A donor in a parabolic wire and a parallel magnetic field

The confinement has ω_x = 0.25 and ω_y = 1, and B = 0.5 lies along z. In effective atomic units and without spin, H = ½(p + A)² + 0.03125x² + ½y² − 1/r, with A = (−0.4y, 0.1x, 0). Enclose E, the lowest level with odd parity under (x, y) → (−x, −y) and even parity under z → −z, in the 3D continuum.

Bounds, including intermediate ones, are rounded outwards (lower ones down, upper ones up). Gaps and percentages come from the printed numbers.

Expanded, H = H₀ − 1/r with H₀ = ½p² + 0.03625x² + 0.58y² + 0.1x p_y − 0.4y p_x. Its normal modes have Ω⁴ − 1.3125Ω² + 0.0625 = 0, or Ω = 0.22245 and 1.1238, with one quantum of 0.22245 for the odd parity, and motion along z is free. So its spectrum in the sector starts at E₀ ≈ 0.8956.

By the diamagnetic inequality, 0.37(p + A)² − 1/r ≥ −0.5/0.74. The rest of H is at least 0.4485, so E ≥ −0.2272. Giving 0.215p² to the attraction puts its level n = 2 at −0.125/0.43. Then H₀ − 0.215p² has Ω⁴ − 0.7825Ω² + 0.01570 = 0, or Ω = 0.1435 and 0.8729, with one quantum of 0.1435 for the odd parity, so it's at least 0.6517. Together, E ≥ 0.3610. From above, the trial function r e^(−λr) with nℓ, m = 2p, −1 has ⟨H⟩ = 0.5λ² − 0.5λ − 0.25 + 1.84875/λ², and λ = 1.5 gives E ≤ 0.9467.

To prove E ≥ ε, show that H − ε has no negative eigenvalue. For a share t of the kinetic energy, write H − ε = [t(p² + λ²)/2 − 1/r] + W. The bracket is diagonal in the Sturmians, which are Coulomb functions with the common exponent λ and ⟨1/r⟩ = 1. Its entries are tλn − 1, with n = radial nodes + ℓ + 1, so only the first few are negative. If W ≥ 0, then W ≥ WP(PWP)⁻¹PW for any projector P (Aronszajn), and with P on a few Sturmians that leaves a finite matrix.

Now P takes all Sturmians with n ≤ N. The upper bound is Rayleigh–Ritz's in the same shells, with its own λ, and both are checked in interval arithmetic.
N | functions | λ | t | lower | upper | gap/binding | seconds, given λ
2 | 2 | 1.7 | 0.25 | 0.401 | 0.74 | 0.82 | 0.01
3 | 4 | 1.3 | 0.333 | 0.430 | 0.67 | 0.58 | 0.02
4 | 10 | 2 | 0.18 | 0.442 | 0.535 | 0.22 | 0.02
6 | 28 | 2 | 0.17 | 0.466 | 0.491 | 0.060 | 0.02
8 | 60 | 2.5 | 0.115 | 0.4739 | 0.4822 | 0.020 | 0.04
11 | 140 | 2 | 0.165 | 0.4785 | 0.48029 | 0.0043 | 0.1
15 | 336 | 2.5 | 0.114 | 0.47969 | 0.479837 | 3.5e-4 | 0.6
17 | 480 | 2.5 | 0.114 | 0.479764 | 0.479811 | 1.1e-4 | 2
With E₀ ≈ 0.8955973, the binding energy obeys 0.415786 ≤ E₀ − E ≤ 0.415834, and relative gaps use its lower end. The earlier lower bounds fall short of the best upper one by 170% (diamagnetic inequality) and 29% (shared kinetic energy).

Keeping only the lowest angular momenta, at N = 11 and the same λ, with t searched afresh:
max ℓ | its weight in ψ at N = 17 (uncertified) | lower | upper
1 | 0.8747 | 0.429 | 0.64
3 | 0.1070 | 0.460 | 0.512
5 | 0.0153 | 0.4725 | 0.4872
7 | 0.0025 | 0.4770 | 0.4816

The best Ritz function's moments (uncertified), with the first trial's in brackets, are ⟨1/r⟩ ≈ 0.526 (0.750), ⟨x²⟩ ≈ 3.50 (1.33), ⟨y²⟩ ≈ 0.516 (1.33), ⟨z²⟩ ≈ 2.04 (0.667) and ⟨L_z⟩ ≈ −0.524 (−1.00).

Other levels, bounded the same way:
sector | level | lower | upper | level − E ≥ | ≤
even m, even in z | 1 | −0.19686 | −0.19684 | −0.67668 | −0.67660
even m, odd in z | 1 | 0.4107 | 0.4138 | −0.0692 | −0.0659

Varying B:
B | E₀ | binding at least | at most
0.175 | 0.8771 | 0.39644 | 0.39660
0.35 | 0.8843 | 0.40515 | 0.40530
0.5 | 0.8956 | 0.41578 | 0.41584
0.7 | 0.9197 | 0.43274 | 0.43290